Lowest level of a T-shaped junction of two quantum wells with 250 meV barriers

In this cross-section the outer rectangles reach to infinity. The inner column is 6 nm wide, and the inner row is 6 nm high.

 1   2   3
[4] [5] [6]
 7  [8]  9

Brackets mark the well material, with V = 0 and effective mass m = 0.045. Elsewhere V = 250 meV and m = 0.08. Bound the lowest level E of −∇·c∇ + V in the plane, where c = (38.1/m) meV·nm², and its binding energy below the continuum of the quantum wells. Then bound the probabilities of some well-occupied rectangles.

Bounds, including those on the binding energy and probabilities, are rounded outwards (lower ones down, upper ones up). Gaps, binding energies and the probabilities' ranges come from the printed bounds.

In meV and nm, c = 846.7 in the well and 476.3 outside. Motion along any one column or row costs at least that line's one-dimensional lowest level ε.

line | well widths | ε ≥
column 1, 4, 7 | 6 nm | 71.3
column 2, 5, 8 | unbounded | 0
column 3, 6, 9 | 6 nm | 71.3
row 1, 2, 3 | no well | 250
row 4, 5, 6 | unbounded | 0
row 7, 8, 9 | 6 nm | 71.3

The outermost lines put the continuum's edge between 71.323 and 71.324. With ε as the potential along the other axis, and the smaller c throughout, the adiabatic bound is E ≥ 34.2 by columns and 43.5 by rows. Hard walls around a 6 nm strip give E ≤ 846.7×π²/36 ≤ 232.2, too high to show binding.

Hersch's method gives each shared border its own number p, and adds p∫ψ² over that border to the energy on one side and −p∫ψ² on the other, which changes nothing in total. Each rectangle then separates into intervals with these Robin coefficients at their ends (c∂ψ/∂n + pψ = 0), and E is at least the lowest rectangle's level. The table gives each interval's two coefficients and its ground state, with rounded constants and coordinates measured within the rectangle, and adds up the exact levels, each rounded down.

rectangle | x ends: ground state | y ends: ground state | level ≥
1 | (open, −30): exp(0.0630x) | (−300, open): exp(−0.630y) | 250 − 1.9 − 189.0 = 59.1
2 | (30, 30): cos(0.140x − 0.42) | (−310, open): exp(−0.651y) | 250 + 9.4 − 201.8 = 57.6
3 | (−30, open): exp(−0.0630x) | (−300, open): exp(−0.630y) | 250 − 1.9 − 189.0 = 59.1
4 | (open, −60): exp(0.0709x) | (190, 300): cos(0.269y − 0.69) | −4.3 + 61.3 = 57.0
5 | (60, 60): cos(0.148x − 0.45) | (50, 310): sin(0.217(6−y) + 0.53) | 18.6 + 39.8 = 58.4
6 | (−60, open): exp(−0.0709x) | (190, 300): cos(0.269y − 0.69) | −4.3 + 61.3 = 57.0
7 | (open, −230): exp(0.483x) | (open, −190): exp(0.399y) | 250 − 111.1 − 75.9 = 63.0
8 | (230, 230): cos(0.266x − 0.80) | (open, −50): exp(0.0591y) | 59.7 − 3.0 = 56.7
9 | (−230, open): exp(−0.483x) | (open, −190): exp(0.399y) | 250 − 111.1 − 75.9 = 63.0

Hence E ≥ 56.7, set by rectangle 8. Subdividing tightens this. Each row below uses the optimal p on its grid for the lower bound, and Rayleigh–Ritz with piecewise biquadratic functions for the upper one. Those end in exponential tails.

parts per inner side | per open side | numbers p | lower | upper | gap/binding | time
1 | 1 | 12 | 57.71 | 73.67 | 176% | 8 ms
2 | 2 | 60 | 61.65 | 63.56 | 21% | 20 ms
4 | 4 | 264 | 62.11 | 62.31 | 2.2% | 40 ms
8 | 8 | 1104 | 62.226 | 62.274 | 0.53% | 0.1 s
16 | 17 | 4900 | 62.259 | 62.272 | 0.14% | 0.7 s

It binds by 9.051 to 9.065 meV (the table divides by the first), where the adiabatic bound allows 27.9 and the certificate 14.7.

Add a potential ±v where the ground state has probability P. As a trial state it gives E(±v) ≤ E ± vP, so with E ≤ 62.272, Hersch's lower bounds on E(+v) and E(−v) confine P.

place | v | E(+v) ≥ | E(−v) ≥ | proved range of P | best trial state
5 | 2 | 62.754 | 61.683 | 24.1% to 29.5% | 26.8%
8 | 2 | 62.721 | 61.692 | 22.4% to 29.0% | 25.6%
4 | 2 | 62.581 | 61.835 | 15.4% to 21.9% | 18.6%
7 | 5 | 62.391 | 62.056 | 2.3% to 4.4% | 3.4%
the barrier | 5 | 62.738 | 61.704 | 9.3% to 11.4% | 10.4%